Glauber dynamics of the Ising antiferromagnet on the diamond chain

Every site of the diamond chain (each hub site has 4 slanted bonds; each side site has 2 slanted bonds and 1 vertical bond) has a spin + or −. A configuration's weight has a factor 3/5 per slanted bond with equal spins and 4/5 per vertical bond with equal spins. At rate 1 each site is redrawn given the rest. Bound the generator's least nonzero decay rate Δ, for all large periodic systems whose length is a multiple of 6 cells.

All bounds and ranges are rounded outwards (lower limits down, upper ones up). The percentage width comes from the printed bounds.

Dobrushin's bound. A one-site difference between two coupled copies heals at rate 1. It spreads to a neighbour no faster than its influence, the total variation by which it changes that neighbour's law. So Δ ≥ 1 − Σ influence. Throughout, outside neighbours are treated as independent, even if shared or adjacent, which only adds cases. A site's law, as one neighbour (the partner) changes, with one row for each value of its odds:
other neighbours | odds +:− without the partner | P(+) if the partner is +, − | influence
hub site, slanted bond:
slanted +++ | 27:125 | 81/706, 9/34 | 900/6001
slanted ++− | 3:5 | 9/34, 1/2 | 4/17
slanted +−− | 5:3 | 1/2, 25/34 | 4/17
slanted −−− | 125:27 | 25/34, 625/706 | 900/6001
side site, slanted bond:
slanted +, vertical + | 12:25 | 36/161, 4/9 | 320/1449
slanted +, vertical − | 3:4 | 9/29, 5/9 | 64/261
slanted −, vertical + | 4:3 | 4/9, 20/29 | 64/261
slanted −, vertical − | 25:12 | 5/9, 125/161 | 320/1449
side site, vertical bond:
slanted ++ | 9:25 | 36/161, 9/29 | 405/4669
slanted +− | 1:1 | 4/9, 5/9 | 1/9
slanted −− | 25:9 | 20/29, 125/161 | 405/4669
Here weighting hub and side sites 4:3 multiplies each term by the neighbour's weight over the site's, and 1 − max(3·64/261, (8/3)·4/17 + 1·1/9) gives Δ ≥ 40/153.

Pairs. Minus the generator is a sum H of projectors hₓ = 1 − (conditional average over site x), which commute unless adjacent, so H² ≥ H + Σ{h,h′} over bonds. Also {h,h′} ≥ −c(th + h′/t) for any t > 0, with c the two sites' maximal correlation given the rest. The largest distinct values:
bond | their odds without each other | joint weights | c²
slanted | 27:125, 12:25 | [[324,1125], [2500,3125]] | 0.0331
slanted | 27:125, 3:4 | [[81,180], [625,500]] | 72000²/(261·1125·706·680) = 0.0368
slanted | 3:5, 12:25 | [[36,125], [100,125]] | 8000²/(161·225·136·250) = 0.0520
slanted | 3:5, 3:4 | [[9,20], [25,20]] | 320²/(29·45·34·40) = 0.0577
vertical | 9:25, 9:25 | [[324,1125], [1125,2500]] | 455625²/(1449·3625·1449·3625) = 0.00752
vertical | 9:25, 1:1 | [[36,45], [125,100]] | 2025²/(81·225·161·145) = 45/4669
vertical | 1:1, 1:1 | [[4,5], [5,4]] | 9²/(9·9·9·9) = 1/81
So c ≤ 0.2403 on slanted bonds and 1/9 on vertical bonds. Then weighting hub and side sites 9:7 multiplies each term by the neighbour's weight over the site's, and 1 − max((28/9)·0.2403, (18/7)·0.2403 + 1·1/9) gives Δ ≥ 0.2524.

The coefficient of h may depend on the other sites, which h leaves alone. An exact check shows {h,h′} + ah + a′h′ ≥ 0 with these a, listed by the site's odds without its partner, for partner +, −:
hub site, slanted bond: 27:125 → 0.18, 0.1; 3:5 → 0.21, 0.18; 5:3 → 0.18, 0.21; 125:27 → 0.1, 0.18
side site, slanted bond: 12:25 → 0.31, 0.28; 3:4 → 0.31, 0.32; 4:3 → 0.32, 0.31; 25:12 → 0.28, 0.31
side site, vertical bond: 9:25 → 0.09, 0.09; 25:9 → 0.09, 0.09; 1:1 → 0.12, 0.12
Over its bonds, a site's a add up, for example, to 0.1 + 3·0.21 = 0.73 amid slanted +++− (hub); 2·0.18 + 2·0.18 = 0.72 amid slanted ++−− (hub); 3·0.21 + 0.1 = 0.73 amid slanted +−−− (hub); 2·0.31 + 0.09 = 0.71 amid slanted ++, vertical − (side); 0.28 + 0.32 + 0.12 = 0.72 amid slanted +−, vertical + (side); 0.32 + 0.28 + 0.12 = 0.72 amid slanted +−, vertical − (side); 2·0.31 + 0.09 = 0.71 amid slanted −−, vertical + (side). The largest possible sum is 0.73, so Δ ≥ 0.27.

Clusters. A semidefinite program shares the products in H² among the bonds and the connected sets of k sites, so that each set's Σb{h,h′} + Σah is ≥ 0 for every boundary. Then Δ ≥ 1 − Σa, summed over the sets that contain a site.
k | shapes | boundary cases | Δ ≥ (each a constant) | Δ ≥ (each a depends on the neighbours) | unknowns in the latter | seconds
2 | 2 | 22 | 0.262 | 0.300 | 22 | 0.02
3 | 3 | 81 | 0.381 | 0.4092 | 76 | 0.1
4 | 3 | 148 | 0.401 | 0.4120 | 114 | 1
5 | 5 | 364 | 0.4108 | 0.4139 | 189 | 24
Without the positive products of non-neighbours, k = 5 gives 0.4112.

Upper bound. Δ ≤ ⟨H²⟩/⟨H⟩ for any test function. Take Σεₓuₓ, with u = 1, −1 on +, − and ε changing sign across slanted bonds only, of size 3:2 on hub and side sites. With dₓ = hₓuₓ, the ratio is 1 + 2Σ_bonds Re(ε*ε′)⟨dd′⟩/Σ_sites |ε|²⟨d²⟩. Each average lies between its extremes over all boundary conditions of a surrounding patch:
patch | ⟨d²⟩ hub | ⟨d²⟩ side | ⟨dd′⟩ slanted | ⟨dd′⟩ vertical | Δ ≤
6 sites (0.05 s) | 0.787 to 0.808 | 0.884 to 0.894 | 0.185 to 0.191 | 0.0867 to 0.0889 | 0.434
10 sites (0.07 s) | 0.795 to 0.797 | 0.8885 to 0.8891 | 0.1874 to 0.1877 | 0.0877 to 0.0879 | 0.4196
14 sites (0.1 s) | 0.79612 to 0.7962 | 0.88881 to 0.88885 | 0.18757 to 0.18759 | 0.087779 to 0.087786 | 0.4186
20 sites (3 s) | 0.796161 to 0.796162 | 0.888827 to 0.888828 | 0.18758 to 0.187582 | 0.087782 to 0.087783 | 0.4185
Per cell, the last is 1 + (−48·0.18758 + 8·0.087783)/(9·0.796162 + 8·0.888828). So 0.4139 ≤ Δ ≤ 0.4185, a width of 1.1% of the upper bound.